A bulk exciton with Rashba coupling in both bands

In effective atomic units, H = ½p² + ½(σ_xp_y − σ_yp_x) − 0.2(τ_xp_y − τ_yp_x) − 1/r describes the relative motion at zero total momentum, with Pauli matrices σ and τ for the two carriers and no exchange. Enclose E, the lowest level with J_z = L_z + (σ_z + τ_z)/2 = 0, even parity under x → −x combined with σ_xτ_x and odd parity in z, in the 3D continuum.

Bounds are rounded outwards (lower ones down, upper ones up). Gaps and percentages come from the printed numbers.

The mirror parity makes the two helicities equal, so the couplings add. Without the attraction, H₀ has in this sector the lowest band ½p² − √((0.3p_y)² + (0.3p_x)²). Its minimum is at |p| = 0.3, where the energy is E₀ = −0.3²/2 = −0.045. Below, a label (m, spin) stands for its normalized projection on the mirror sector.

Absorbing the coupling into a matrix gauge field costs at most (0.49 + 0.49)/2, so the diamagnetic inequality in z > 0 gives E ≥ −0.125 − 0.49 = −0.615. Giving 0.31p² to the attraction puts its lowest level in this sector, n = 2, at −0.125/0.62. Then the band of H₀ − 0.31p² starts at −0.3²/0.76 = −9/76. Together, E ≥ −0.3201. From above, the trial function r e^(−λr) with nℓ, m, spin = 2p, 0, ↑↓ has ⟨H⟩ = 0.5λ² − 0.5λ, and λ = 0.5 gives E ≤ −0.125.

To prove E ≥ ε, show that H − ε has no negative eigenvalue. For a share t of the kinetic energy, write H − ε = [t(p² + λ²)/2 − 1/r] + W. The bracket is diagonal in the Sturmians, which are Coulomb functions with the common exponent λ and ⟨1/r⟩ = 1. Its entries are tλn − 1, with n = radial nodes + ℓ + 1, so only the first few are negative. If W ≥ 0, then W ≥ WP(PWP)⁻¹PW for any projector P (Aronszajn), and with P on a few Sturmians that leaves a finite matrix. For one function φ, with w = ⟨s, Wφ⟩ on each Sturmian s, the determinant changes sign, so that one negative eigenvalue is lifted, if ⟨φ, Wφ⟩ + Σw²/(tλn − 1) < 0. Sturmians left out of a table have w = 0.

Take t = 0.56, λ = 0.7 and ε = −0.24. Then the band of H₀ − 0.28p² starts at −0.3²/0.88 = −9/88. That is at least ε + tλ²/2 = −0.1028, so W ≥ 0. For the single Sturmian φ with nℓ, m, spin = 2p, 0, ↑↓,
  Wφ = [0.616/r − 0.005 + ½(σ_xp_y − σ_yp_x) − 0.2(τ_xp_y − τ_yp_x)]φ.
The table has each operator's element between s and φ at λ = 1. By scaling, w is their sum with the weights −0.005/0.7 ≈ −0.0071429, 0.5 and −0.2, plus 0.616 for s = φ.
s (nℓ, m, spin) | overlap | σ_xp_y − σ_yp_x | τ_xp_y − τ_yp_x | w | tλn − 1 | w²/(tλn − 1)
2p, 0, ↑↓ | 2 | 0 | 0 | 0.6017 | −0.216 | −1.676
3p, 0, ↑↓ | −1 | 0 | 0 | 0.007143 | 0.176 | 2.9e-4
3d, 1, ↓↓ | 0 | −√2 | −√2 | −0.4243 | 0.176 | 1.023
The last column and ⟨φ, Wφ⟩ = 0.6017 add up to −0.051 < 0. That lifts the bracket's only negative entry, so E ≥ −0.24.

A mixture φ = Σ c·s does better, at t = 0.48, λ = 0.7 and ε = −0.207. Then the band of H₀ − 0.24p² starts at −0.3²/1.04 = −9/104. That covers ε + tλ²/2 = −0.0894. With ⟨X⟩ for ⟨s, Xφ⟩ at λ = 0.7,
  w = ⟨s, Wφ⟩ = 0.364·n·c − 0.038⟨1⟩ + 0.5⟨σ_xp_y − σ_yp_x⟩ − 0.2⟨τ_xp_y − τ_yp_x⟩.
s (nℓ, m, spin) | c | ⟨1⟩ | ⟨σ_xp_y − σ_yp_x⟩ | ⟨τ_xp_y − τ_yp_x⟩ | w | tλn − 1 | w²/(tλn − 1)
2p, 0, ↑↓ | 20 | 58.57 | −12.73 | −12.73 | 8.515 | −0.328 | −221.1
3p, 0, ↑↓ | −1 | −32.857 | 0 | 0 | 0.1566 | 0.008 | 3.065
3d, 1, ↓↓ | 9 | 38.571 | −28.284 | −28.284 | −0.1229 | 0.008 | 1.888
4p, 0, ↑↓ | 0 | 2.259 | 4.025 | 4.025 | 1.122 | 0.344 | 3.660
4d, 1, ↓↓ | 0 | −15.75 | 1.732 | 1.732 | 1.118 | 0.344 | 3.634
4f, 0, ↑↓ | 0 | 0 | −12.075 | −12.075 | −3.623 | 0.344 | 38.16
Here Σ cw = 169.0 and the last column sums to −170.7. Their total is negative, so E ≥ −0.207.

Now P takes all Sturmians with n ≤ N. The upper bound is Rayleigh–Ritz's in the same shells, with its own λ, and both are checked in interval arithmetic.
N | functions | λ | t | lower | upper | gap/binding | seconds, given λ
2 | 1 | 0.7 | 0.56 | −0.240 | −0.125 | 0.77 | 0.008
3 | 3 | 0.65 | 0.52 | −0.205 | −0.1853 | 0.13 | 0.008
4 | 6 | 0.65 | 0.5 | −0.1964 | −0.1929 | 0.023 | 0.008
6 | 15 | 0.65 | 0.497 | −0.194870 | −0.194814 | 3.7e-4 | 0.01
8 | 28 | 0.65 | 0.497 | −0.19485049 | −0.19484985 | 4.3e-6 | 0.01
11 | 55 | 0.65 | 0.49 | −0.19485029238 | −0.19485029183 | 3.7e-9 | 0.01
The binding energy obeys 0.14985029183 ≤ E₀ − E ≤ 0.14985029238, and relative gaps use its lower end. The earlier lower bounds fall short of the best upper one by 280% (diamagnetic inequality), 84% (shared kinetic energy), 30% (one-function projection) and 8.1% (mixture).

Perturbation theory from −1/8 adds −0.09 (ℓ = 2) at second order. Its total, −0.2150, is below the best lower bound by 13% of the binding energy.

Keeping only the lowest angular momenta, at N = 6 and the same λ, with t searched afresh:
max ℓ | its weight in ψ at N = 11 (uncertified) | lower | upper
1 | 0.6238 | −0.240 | −0.124
2 | 0.3198 | −0.2042 | −0.1861
3 | 0.0470 | −0.1962 | −0.1932
4 | 0.0084 | −0.19500 | −0.19465

The best Ritz function's moments (uncertified), with the first trial's in brackets, are ⟨1/r⟩ ≈ 0.269 (0.250), ⟨r⟩ ≈ 4.60 (5.00), ⟨σ_xp_y − σ_yp_x⟩ ≈ −0.403 (0), ⟨τ_xp_y − τ_yp_x⟩ ≈ −0.403 (0) and ⟨σ·τ⟩ ≈ 1.00 (1.00).

Varying a factor on the coupling:
factor | E₀ | binding at least | at most
0.3 | −0.00405 | 0.12869 | 0.12871
0.7 | −0.02205 | 0.14031 | 0.14032
1 | −0.045 | 0.14985 | 0.14986
1.4 | −0.0882 | 0.16138 | 0.16141

The sector's lowest level of H + g(σ_xp_y − σ_yp_x) is concave in g, and its slope is the mean ⟨σ_xp_y − σ_yp_x⟩. So the chords between lower bounds at ±g and E ≤ −0.19485029183 enclose that mean.
g | lower at g | lower at −g | mean ≥ | ≤
0.1 | −0.23959443470 | −0.15925200407 | −0.448 | −0.355
0.01 | −0.19892567829 | −0.19086544614 | −0.4076 | −0.3984
0.002 | −0.19565814943 | −0.19404605658 | −0.4040 | −0.4021